Cutting an acyclic C₁₂H₁₄ non-Kekulé diradical into fragments: lower bounds in the Hubbard model

The molecule is C₁₂H₁₄, with the SMILES [CH2]C=CC(=CC=C)C([CH2])=CC=C. Its 12 carbons, numbered in that order, have one π orbital each, and the 11 bonds are 1–2–…–7, 8–9, 10–11–12, 4–8 and 8–10. The Hamiltonian is H = −t Σ hᵢⱼ + U Σ nᵢ↑nᵢ↓, where hᵢⱼ = Σσ (c†ᵢσ cⱼσ + h.c.) hops along a bond. Here t = 1 and U = 4, so energies are in units of t.

We bound E₀, the lowest energy of this finite lattice model with 12 π electrons, using interacting pieces of at most six atoms.

Bounds are rounded outwards (lower ones down, upper ones up). Gaps and percentages come from the printed numbers.

From above, the best determinant found, which breaks spin symmetry with |n↑ − n↓| up to 0.88, gives −5.133 and a Lanczos vector of spin 0 over 853,776 determinants gives E₀ ≤ −6.316, with a hopping energy of −10.6. For a lower bound, put xᵢ = nᵢ − 1 and qᵢ = xᵢ²/2. Since Σxᵢ = 0, the on-site terms equal 4Σqᵢ. If H is cut into pieces, E₀ is at least the sum of their lowest eigenvalues, each taken over all electron numbers N and spins S (Anderson's bound).

Start with the stars (an atom and its neighbours). A piece that lies inside a larger one is dropped. Each term is shared equally among those of the eight pieces that contain it. Like pieces share a row.

piece | how many | N, S | energy ≥
−h₁₂ − (1/2)h₂₃ + 4q₁ + 2q₂ + (4/3)q₃ | 3 | 3, 1/2 | −1.1479
−(1/2)(h₂₃ + h₃₄) + 2q₂ + (4/3)q₃ + q₄ | 2 | 3, 1/2 | −0.7762
−(1/2)(h₃₄ + h₄₅ + h₄₈) + (4/3)(q₃ + q₅ + q₈) + q₄ | 1 | 4, 1 | −1.0868
−(1/2)(h₄₈ + h₈,₁₀) − h₈₉ + q₄ + (4/3)(q₈ + q₁₀) + 4q₉ | 1 | 4, 1 | −1.4254
−(1/2)(h₈,₁₀ + h₁₀,₁₁) + (4/3)(q₈ + q₁₀) + 2q₁₁ | 1 | 3, 1/2 | −0.7433

So E₀ ≥ −3×1.1479 − 2×0.7762 − 1.0868 − 1.4254 − 0.7433 = −8.2516. The pieces' ground states disagree: ⟨h₈,₁₀⟩ is 0.76 in {4, 8, 9, 10} but 1.31 in {8, 10, 11} (the symmetry-averaged trial state has 0.86), and ⟨q₄⟩ is 0.056 in {4, 8, 9, 10} but 0.175 in {3, 4, 5, 8} (the trial state has 0.121). Moving a little of a term to the piece where it contributes the higher energy raises the sum.

The next table tunes the shares, then adds a free-electron piece that spans the whole graph (its minimum is −Σ|one-electron levels|), and then lets overlapping pieces trade terms Sᵢ·Sⱼ, xᵢxⱼ and longer hops that cancel in the sum.

pieces | how many | atoms in each | equal | tuned | free piece | trades | gap/hopping energy | seconds
bonds | 11 | 2 | −13.221 | −13.060 | −10.758 | −10.758 | 42% | 0.9
stars | 8 | 3–4 | −8.252 | −7.159 | −7.159 | −7.007 | 6.5% | 1.7
connected triples | 12 | 3 | −8.744 | −7.898 | −7.861 | −7.751 | 14% | 2.4
connected sets of four | 15 | 4 | −9.169 | −6.846 | −6.846 | −6.712 | 3.7% | 5.0
bonds with all their neighbours | 7 | 4–6 | −8.253 | −6.771 | −6.771 | −6.638 | 3.0% | 11

For the bonds with all their neighbours, the three steps remove 77%, 0% and 7% of the equal shares' gap.

Here is a whole certificate on the bonds with all their neighbours, with the shares from the column “tuned” rounded. Copies are images under the symmetry (1↔7, 2↔6, 3↔5). A piece's slack is its mean in the symmetry-averaged trial state less its bound.

piece | copies | N, S | energy ≥ | slack
−h₁₂ − 0.97h₂₃ − 0.31h₃₄ + 4q₁ + 3.98q₂ + 3.18q₃ − 0.29q₄ | 2 | 3, 1/2 or 5, 1/2 | −1.458 | 0.072
−0.03h₂₃ − 0.15h₃₄ − 0.12h₄₅ − 0.07h₄₈ + 0.02q₂ + 0.43q₃ + 0.71q₄ + 0.12q₅ − 0.01q₈ | 2 | 5, 1/2 | −0.224 | 0.035
−0.42(h₃₄ + h₄₅) − 0.75h₄₈ − 0.76h₈₉ − 0.47h₈,₁₀ + 0.27(q₃ + q₅) + 3.18q₄ + 3.35q₈ + 3.06q₉ + 0.06q₁₀ | 1 | 6, 0 | −1.629 | 0.149
−0.11h₄₈ − 0.24h₈₉ − 0.23h₈,₁₀ − 0.06h₁₀,₁₁ − 0.02q₄ + 0.94(q₈ + q₉) + 0.76q₁₀ + 0.03q₁₁ | 1 | 5, 1/2 | −0.369 | 0.028
−0.3h₈,₁₀ − 0.94h₁₀,₁₁ − h₁₁,₁₂ − 0.27q₈ + 3.18q₁₀ + 3.97q₁₁ + 4q₁₂ | 1 | 4, 0 | −1.416 | 0.070

So E₀ ≥ −2×1.458 − 2×0.224 − 1.629 − 0.369 − 1.416 = −6.778. The slacks of all copies add up to 0.461, which is this certificate's gap up to rounding, and 32% of that lies in the piece on {3, 4, 5, 8, 9, 10}. The best entry in the table of all the cuts gives −6.638 ≤ E₀ ≤ −6.316.